The order of the low levels of BLi⁶⁺ at R = 1.5 bohr

Two electrons move in the continuum around fixed nuclei: B and Li are a distance R apart, where R = 1.5. In atomic units Ĥ = h₁ + h₂ + 1/r₁₂, with h = −∇²/2 − 5/r_B − 3/r_Li. Energies omit the nuclear repulsion, 15/1.5 = 10. The point group is C∞v, of whose rotations about the z axis only multiples of 45° are used to sort the states. Levels are numbered 1¹Σ⁺, 2¹Σ⁺, … in each sector. How much of their order can be proved?

Bounds are rounded outwards (lower ones down, upper ones up). Gaps come from the printed numbers.

The states of h below −1.66 are counted by the eigenvalues above 1 of its Birman–Schwinger kernel. Expanding that in 1300 Sturmians, with a bound on the rest, shows that eigenvalue number 28 is at most 0.972, so there are only 27: 9×σ + 5×π + 3×δ + φ. Gaussian orbitals |i⟩ approximate those, and 2×π + 4×σ more allow for correlation. Bounds on their residuals prove h ≥ Σ eᵢ|i⟩⟨i| − 1.66(1 − P), where P projects on all 35. These are the main ones used below, with their radius about the centre of charge, their mean inverse distance from each kind of centre (which shows where they sit) and their e:

orbital | √⟨r²⟩ | ⟨1/r_B⟩ | ⟨1/r_Li⟩ | e
1σ | 0.652 | 5.00 | 0.67 | −14.513
2σ | 0.999 | 0.77 | 2.88 | −7.954
1π | 1.10 | 1.26 | 0.70 | −5.056
3σ | 0.984 | 1.32 | 1.30 | −5.040
4σ | 1.5 | 1.32 | 0.49 | −4.557
2π | 1.5 | 0.76 | 0.91 | −3.545
5σ | 1.9 | 0.56 | 0.88 | −3.285
1δ | 1.8 | 0.66 | 0.56 | −2.872

Without repulsion a configuration has its bare energy, the sum of its e. A state with an electron outside P is only known to lie above −14.513 − 1.66 = −16.173, a ceiling on every bound from these orbitals. Bazley's projection restores part of the repulsion: by Cauchy–Schwarz, 1/r₁₂ is at least the operator that is (Q r₁₂ Q)⁻¹ on a set Q of configurations and 0 elsewhere, so that replacement lowers every level. Here Q holds all 1225 products, and the true Ĥ in the same space gives upper bounds (16 s). Each gap is relative to the level's distance below the one-electron ion at −14.507.

level | leading configuration (uncertified) | its bare energy | lower | upper | gap
1¹Σ⁺ | (1σ)² 98% | −14.513 − 14.513 = −29.026 | −26.351 | −26.036 | 2.7%
1³Σ⁺ | 1σ 2σ over 99% | −14.513 − 7.954 = −22.467 | −21.743 | −21.729 | 0.19%
2¹Σ⁺ | 1σ 2σ 99% | −14.513 − 7.954 = −22.467 | −21.722 | −21.703 | 0.26%
2³Σ⁺ | 1σ 3σ 95% | −14.513 − 5.040 = −19.553 | −18.544 | −18.505 | 0.98%
1³Π | 1σ 1π 96% | −14.513 − 5.056 = −19.569 | −18.532 | −18.495 | 0.93%
1¹Π | 1σ 1π 92% | −14.513 − 5.056 = −19.569 | −18.460 | −18.395 | 1.7%
3¹Σ⁺ | 1σ 3σ 94% | −14.513 − 5.040 = −19.553 | −18.408 | −18.304 | 2.7%
3³Σ⁺ | 1σ 4σ 94% | −14.513 − 4.557 = −19.070 | −18.073 | −18.036 | 1.0%
4¹Σ⁺ | 1σ 4σ 92% | −14.513 − 4.557 = −19.070 | −17.971 | −17.887 | 2.5%
2³Π | 1σ 2π 95% | −14.513 − 3.545 = −18.058 | −17.362 | −17.325 | 1.3%
2¹Π | 1σ 2π 91% | −14.513 − 3.545 = −18.058 | −17.333 | −17.277 | 2.0%
4³Σ⁺ | 1σ 5σ 97% | −14.513 − 3.285 = −17.798 | −17.290 | −17.275 | 0.54%
5¹Σ⁺ | 1σ 5σ 94% | −14.513 − 3.285 = −17.798 | −17.280 | −17.256 | 0.87%
1³Δ | 1σ 1δ 96% | −14.513 − 2.872 = −17.385 | −16.792 | −16.751 | 1.8%
1¹Δ | 1σ 1δ 96% | −14.513 − 2.872 = −17.385 | −16.791 | −16.748 | 1.9%

The same calculation puts every other level at −16.569 or above, so exactly 5·1 + 3·2 + 4·3 + 3·6 = 41 states lie lower, counting each level's spin and spatial degeneracy. The proved order is 1¹Σ⁺ < 1³Σ⁺ < 2¹Σ⁺ < {2³Σ⁺, 1³Π} < {1¹Π, 3¹Σ⁺} < 3³Σ⁺ < 4¹Σ⁺ < {2³Π, 2¹Π, 4³Σ⁺, 5¹Σ⁺} < {1³Δ, 1¹Δ}, with chains of overlapping enclosures in braces. Within braces, 2³Π lies below 4³Σ⁺ and 5¹Σ⁺.

Separate Temple–Lehmann bounds with correlated Gaussians narrow 1¹Σ⁺ to [−26.0527793, −26.0527510], 1³Σ⁺ to [−21.7303903, −21.7303352] and 1³Π to [−18.50156, −18.50002]. That sharpens the order to 1¹Σ⁺ < 1³Σ⁺ < 2¹Σ⁺ < 2³Σ⁺ < 1³Π < {1¹Π, 3¹Σ⁺} < 3³Σ⁺ < 4¹Σ⁺ < {2³Π, 2¹Π, 4³Σ⁺, 5¹Σ⁺} < {1³Δ, 1¹Δ}. Within braces, 2³Π lies below 4³Σ⁺ and 5¹Σ⁺.

Where one configuration makes up at least half of both a triplet and a singlet of the same symmetry, the best of these enclosures test Hund's rule. The means are those of the pure configuration in each spin:

configuration | levels | ⟨r₁₂⟩ | ⟨1/r₁₂⟩ | singlet − triplet | lower level
1σ 2σ | 1³Σ⁺, 2¹Σ⁺ | 1.47, 1.46 | 0.741, 0.774 | [0.0083352, 0.0273903] | triplet
1σ 3σ | 2³Σ⁺, 3¹Σ⁺ | 1.15, 1.10 | 1.09, 1.32 | [0.097, 0.240] | triplet
1σ 1π | 1³Π, 1¹Π | 1.06, 1.01 | 1.14, 1.31 | [0.04002, 0.10656] | triplet
1σ 4σ | 3³Σ⁺, 4¹Σ⁺ | 1.13, 1.10 | 1.06, 1.27 | [0.065, 0.186] | triplet
1σ 2π | 2³Π, 2¹Π | 1.67, 1.66 | 0.730, 0.775 | [−0.008, 0.085] | undecided
1σ 5σ | 4³Σ⁺, 5¹Σ⁺ | 2.17, 2.17 | 0.534, 0.551 | [−0.005, 0.034] | undecided
1σ 1δ | 1³Δ, 1¹Δ | 1.75, 1.75 | 0.659, 0.663 | [−0.040, 0.044] | undecided